Lattice gas on the Shastry–Sutherland lattice, with a hard core, V₄ and V₆

The infinite Shastry–Sutherland lattice has sites (1,−2), (−2,−1), (2,1), (−1,2), repeated with periods (6,0) and (0,6), with metric R² = x² + y². Each site has an occupation n = 0 or 1, and H = Σ V nᵢnⱼ, counting each pair once, with couplings labelled by symmetry class. No two particles may form a pair of class 1, 2 or 3.

class | R² | example | pairs per site
1 | 8 | (4,−1) to (2,1) | 1/2
2 | 10 | (2,1) to (−1,2) | 2
3 | 20 | (−2,−1) to (2,1) | 1
4 | 32 | (1,−2) to (5,2) | 1/2
6 | 36 | (−4,1) to (2,1) | 2

Bound the least energy per site E₀ at each density θ from 0 to close packing, for (V₄, V₆) = (−5, 2), (−10, −1), (−1, 1) and (1, 1).

With spatial averages θ = ⟨n⟩ and P = ⟨nᵢnⱼ⟩, the energy per site is E = (1/2)V₄P₄ + 2V₆P₆. An inequality that holds in every state of a small cluster can be averaged over all the cluster's symmetry images. That makes it a linear constraint on these moments in any configuration, periodic or not. Below, a, b, c, … are the values on a cluster's sites, in order, and brackets give the classes of their pairs. Coexisting domains of two structures attain the chord between their points (θ, E). Kanamori's method proves a chord to be E₀ by writing E minus the chord as a sum of nonnegative terms.

For (−5, 2), E = −(5/2)P₄ + 4P₆. A search of periodic cells suggests these structures, with moments (θ, P₄, P₆):
I: the empty lattice; (0, 0, 0); E = 0
II: particles only at (4,−7), (−1,−4), (7,−2), (2,1), (−7,2), (−2,5), (8,7), (−5,10), with periods (18,0), (0,18) (36-site cell); (2/9, 2/9, 0); E = −5/9
III: particles only at (−10,−11), (14,−11), (5,−10), (−5,−8), (10,−7), (−10,−5), (−1,−4), (5,−4), (10,−1), (16,−1), (−4,1), (2,1), (7,4), (13,4), (−8,5), (2,7), (−13,8), (7,10), (−8,11), (−2,11), (−13,14), (11,14), (−5,16), (1,16), with periods (30,0), (0,30) (100-site cell); (6/25, 4/25, 2/25); E = −2/25
IV: particles only where y ≡ 1, 8 mod 12 (8-site cell); (1/4, 0, 1/8); E = 1/2

On the triangle a (1,−2), b (−1,2), c (5,2) [ab excluded; ac in class 4; bc in 6], the integer N = a+b−c has ⟨N⟩ = θ and ⟨N²⟩ = 3θ − 2P₄ − 2P₆, so N(N−1) ≥ 0 gives L₁ = θ − P₄ − P₆ ≥ 0.
Chord I–II is exact, as E + (5/2)θ = (5/2)L₁ + (13/2)P₆ ≥ 0.
On the triangle a (4,−1), b (−1,2), c (1,4) [bc excluded; ab, ac in a further class 5, with R² = 34], (b+c−a)(b+c−a−1) ≥ 0 gives θ − 2P₅ ≥ 0. On a (1,−2), b (−2,−1), c (2,1), d (−1,2), e (1,4) [ab, ac, ad, bc, bd, cd, ce, de excluded; be in 5; ae in 6], N = a+b+c+d+e has ⟨N⟩ = 5θ and ⟨N²⟩ = 5θ + 2P₆ + 2P₅, so (N−1)(N−2) ≥ 0 gives 1 − 5θ + P₆ + P₅ ≥ 0. Adding these two with weights 1 and 2 cancels P₅ and leaves L₂ = 2 − 9θ + 2P₆ ≥ 0.
Chord II–III is exact, as E − ((107/4)θ − 13/2) = (5/2)L₁ + (13/4)L₂ ≥ 0.
On the square a (1,−2), b (−2,−1), c (2,1), d (−1,2) [all pairs excluded], only one particle fits, so L₃ = 1 − 4θ ≥ 0.
On a (2,−5), b (1,−2), c (−2,−1), d (4,−1), e (−4,1), f (2,1), g (8,1), k (−1,2), l (5,2), m (1,4), o (−2,5), p (4,5), r (2,7), add these lines, whose means follow the arrows:
  −(a + g) − 2(c + p) − 3(b + d + k + l + m) − 4f → −25θ
  −fo → −P₄
  2(cd + dp) − (ef + fr) → 2P₆
  al + bg − (bp + cl) → 0, in a further class 7, with R² = 58
  ag − cp → 0, in a further class 9, with R² = 72
  ae + gr − 2do → 0, in a further class 9′, with R² = 72
Over 160 allowed states the least sum is −6, so L₄ = 6 − 25θ − P₄ + 2P₆ ≥ 0.
Chord III–IV is not proved: E − (58θ − 337/24) = (1/3)L₁ + (25/24)L₃ + (13/6)L₄ ≥ 0 falls 1/24 short, at moments (1/4, 1/12, 1/6) for which no structure was found.
Also 1/4 − θ = (1/4)L₃, so IV is close-packed.

So at chemical potential μ the ground state has θ = 2/9 for −5/2 < μ < 107/4. This leaves out the structures next to an unproved chord. A linear program at fixed θ also bounds E₀, starting from the range that the one-site moment leaves each term alone (Fréchet's inequalities). The table gives its bound at the θ of II, III and IV as larger clusters are admitted, and the worst gap there, relative to |E| = 5/9 of II.

θ | 2/9 | 6/25 | 1/4 | gap
each term alone (Fréchet) | −5/9 | −3/5 | −5/8 | 203%
plus L on ≤ 3 sites | −5/9 | −3/5 | −5/8 | 203%
plus L on ≤ 4 sites | −5/9 | −3/5 | −5/8 | 203%
plus L on ≤ 5 sites | −5/9 | −2/25 | 3/16 | 56%
plus L on ≤ 13 sites | −5/9 | −2/25 | 11/24 | 7.5%

For (−10, −1), E = −5P₄ − 2P₆. The candidates are:
I: θ = 0, E = 0
II: θ = 2/9, E = −10/9
III: θ = 6/25, E = −24/25
V: particles only where x + y ≡ 2 mod 3 (4-site cell); (1/4, 0, 1/4); E = −1/2

Chord I–II is exact, as E + 5θ = 5L₁ + 3P₆ ≥ 0.
Chord II–III is exact, as E − ((17/2)θ − 3) = 5L₁ + (3/2)L₂ ≥ 0.
Chord III–V is not proved: E − (46θ − 49/4) = 4L₁ + (25/4)L₃ + L₄ ≥ 0 falls 1/4 short, at moments (1/4, 1/12, 1/6) for which no structure was found.
So θ = 2/9 for −5 < μ < 17/2. This leaves out the structures next to an unproved chord. At θ = 2/9 the linear program's bound, with Fréchet's inequalities always kept, drops from −10/9 to −14/9 without L₁. No other single L matters there.

For (−1, 1), E = −(1/2)P₄ + 2P₆. The candidates are:
I: θ = 0, E = 0
II: θ = 2/9, E = −1/9
III: θ = 6/25, E = 2/25
IV: θ = 1/4, E = 1/4

Chord I–II is exact, as E + (1/2)θ = (1/2)L₁ + (5/2)P₆ ≥ 0.
Chord II–III is exact, as E − ((43/4)θ − 5/2) = (1/2)L₁ + (5/4)L₂ ≥ 0.
Chord III–IV is exact, as E − (17θ − 4) = (1/2)L₂ + (1/2)L₄ ≥ 0.
So θ = 2/9 for −1/2 < μ < 43/4 and θ = 6/25 for 43/4 < μ < 17. At θ = 1/4 the linear program's bound drops from 1/4 to 3/16 without L₄. No other single L matters there.

For (1, 1), E = (1/2)P₄ + 2P₆. The candidates are:
I: θ = 0, E = 0
VI: particles only where 4x + 3y ≡ 1, 17, 20, 28 mod 30 (20-site cell); (1/5, 0, 0); E = 0
VII: particles only at (2,−11), (−1,−4), (5,−4), (−8,−1), (10,−1), (2,1), (−13,2), (−5,4), (7,4), (13,4), (2,7), (−2,11), with periods (18,12), (−12,18) (52-site cell); (3/13, 1/13, 1/26); E = 3/26
IV: θ = 1/4, E = 1/4

Chord I–VI is exact, as E = (1/2)P₄ + 2P₆ ≥ 0.
On a (−2,−7), b (4,−7), c (−4,−5), d (2,−5), e (8,−5), f (−1,−4), g (5,−4), k (1,−2), l (7,−2), m (−2,−1), o (4,−1), p (10,−1), r (−4,1), s (2,1), t (8,1), u (−1,2), v (5,2), w (1,4), β (7,4), γ (−2,5), ζ (4,5), η (10,5), κ (2,7), ξ (8,7), add:
  −(b + p + r + κ) − 2(e + g + l + u + w + γ) − 4(d + k + m + t + v + ζ) − 10(o + s) → −60θ
  2(dm + eo + sγ + tζ) → 8P₄
  3(ds + mo + oζ + st) + 2(bo + de + et + mγ + op + rs + sκ + γζ) + ab + cr + pη + κξ → 32P₆
  gs + ls + ou + ow − (bf + fr + pβ + βκ) → 0, in class 5
  bs + or + oκ + ps − (ar + bc + pξ + ηκ) → 0, in a further class 8, with R² = 68
  2(bp + rκ) − 2(gu + lw) → 0, in class 9
Over 7,035 allowed states the least sum is −12, so L₅ = 3 − 15θ + 2P₄ + 8P₆ ≥ 0.
Chord VI–VII is exact, as E − ((15/4)θ − 3/4) = (1/4)L₅ ≥ 0.
On a (1,−2), b (2,1), c (−1,2), d (5,2), e (1,4) [ab, ac, bc, bd, be, ce, de excluded; ad in 4; ae, cd in 6], N = a+b+c+d+e has ⟨N⟩ = 5θ and ⟨N²⟩ = 5θ + 2P₄ + 4P₆, so (N−1)(N−2) ≥ 0 gives L₆ = 1 − 5θ + P₄ + 2P₆ ≥ 0.
Chord VII–IV is exact, as E − (7θ − 3/2) = (1/2)L₂ + (1/2)L₆ ≥ 0.
So θ = 1/5 for 0 < μ < 15/4 and θ = 3/13 for 15/4 < μ < 7.

The searches whose results were kept took 1 s.